Moments of a positive wave function for a sextic potential on the line

(a) A particle on the line has H = −d²/dx² + V with V = x⁶ + 4x⁴ − 6x² (ħ²/2m = 1). E₀ is its lowest energy. Enclose E₀ by the method of Handy and Bessis, with no trial state.
(b) As in (a), with V = 4x⁶ + 8x⁴ − 6x².

Bounds are rounded outwards (lower ones down, upper ones up). Gaps and percentages come from the rounded numbers as printed.

(a) The ground state has no node, so work among even states. By symmetry all formulas are written for x > 0.

The lowest eigenfunction ψ is positive, so μₙ = (x²ⁿ e^(−x⁴/4 − x²), ψ) are moments of a positive measure; set μ₀ = 1. Moving H onto the test function gives Eμₙ = (H(x²ⁿ e^(−x⁴/4 − x²)), ψ), which fixes each next moment.

Eμ₀ = 2μ₀ − 7μ₁ gives μ₁ = (2 − E)/7. Now μ₁ ≥ 0, that is E ≤ 2.

Eμ₁ = −2μ₀ + 10μ₁ − 3μ₂ gives μ₂ = (E² − 12E + 6)/21. By Cauchy–Schwarz, μ₀μ₂ − μ₁² ≥ 0, that is 2E² − 36E + 15 ≥ 0. Its real zeros are near 0.4268 and 17.6. It is negative on [0.43, 2], so E₀ < 0.43.

Eμ₂ = −12μ₁ + 18μ₂ + μ₃ gives μ₃ = (E³ − 30E² + 186E − 36)/21. By Cauchy–Schwarz, μ₁μ₃ − μ₂² ≥ 0, that is −2E⁴ + 60E³ − 447E² + 684E − 126 ≥ 0. Its real zeros are near 0.213024, 1.76, 8.67 and 19.4. It is negative for E ≤ 0.213, so E₀ > 0.213.

Eμ₃ = −30μ₂ + 26μ₃ + 5μ₄ gives μ₄ = (E⁴ − 56E³ + 996E² − 5232E + 1116)/105. By Cauchy–Schwarz, μ₂μ₄ − μ₃² ≥ 0, that is −2E⁶ + 116E⁵ − 2343E⁴ + 19320E³ − 56952E² + 11088E + 108 ≥ 0. Its real zeros are near −0.00930, 0.219214, 6.92, 8.69, 19.1 and 23.1. It is negative on [0.2193, 0.43], so E₀ < 0.2193.

Eμ₄ = −56μ₃ + 34μ₄ + 9μ₅ gives μ₅ = (E⁵ − 90E⁴ + 3180E³ − 47496E² + 231084E − 48024)/945. It must be positive. Its real zeros are near 0.217394, 8.65 and 22.2. It is negative on [0.213, 0.2173], so E₀ > 0.2173.

So 0.21730 ≤ E₀ ≤ 0.21930, a gap of 0.093% of the zero-point energy (2.16). Numerically (uncertified) E₀ ≈ 0.218577. On the same scale the lower bounds 0.21300 and 0.21730 miss it by 0.26% and 0.059%, and the upper bounds 2.00000, 0.43000 and 0.21930 by 82%, 9.8% and 0.033%.

(b) The lowest eigenfunction ψ is positive, so μₙ = (x²ⁿ e^(−x⁴/2 − x²), ψ) are moments of a positive measure; set μ₀ = 1. Moving H onto the test function gives Eμₙ = (H(x²ⁿ e^(−x⁴/2 − x²)), ψ), which fixes each next moment.

Eμ₀ = 2μ₀ − 4μ₁ gives μ₁ = (2 − E)/4. Now μ₁ ≥ 0, that is E ≤ 2.

Eμ₁ = −2μ₀ + 10μ₁ + 4μ₂ gives μ₂ = (−E² + 12E − 12)/16. By Cauchy–Schwarz, μ₀μ₂ − μ₁² ≥ 0, that is −E² + 8E − 8 ≥ 0. Its real zeros are near 1.17157 and 6.83. It is negative for E ≤ 1.171, so E₀ > 1.171.

Eμ₂ = −12μ₁ + 18μ₂ + 12μ₃ gives μ₃ = (−E³ + 30E² − 276E + 312)/192. By Cauchy–Schwarz, μ₁μ₃ − μ₂² ≥ 0, that is −E⁴ + 20E³ − 84E² + 96 ≥ 0. Its real zeros are near −0.960, 1.26103, 5.64 and 14.1. It is negative on [1.262, 2], so E₀ < 1.262.

Eμ₃ = −30μ₂ + 26μ₃ + 20μ₄ gives μ₄ = (−E⁴ + 56E³ − 1416E² + 11808E − 12432)/3840. By Cauchy–Schwarz, μ₂μ₄ − μ₃² ≥ 0, that is −E⁶ + 48E⁵ − 480E⁴ − 1248E³ + 19440E² − 5760E − 19584 ≥ 0. Its real zeros are near −5.84, −0.854, 1.246319, 7.01, 13.7 and 32.7. It is negative on [1.171, 1.2463], so E₀ > 1.2463.

So 1.2463 ≤ E₀ ≤ 1.2620, a gap of 0.71% of the zero-point energy (2.22). Numerically (uncertified) E₀ ≈ 1.24927. On the same scale the lower bounds 1.1710 and 1.2463 miss it by 3.5% and 0.13%, and the upper bounds 2.0000 and 1.2620 by 34% and 0.57%.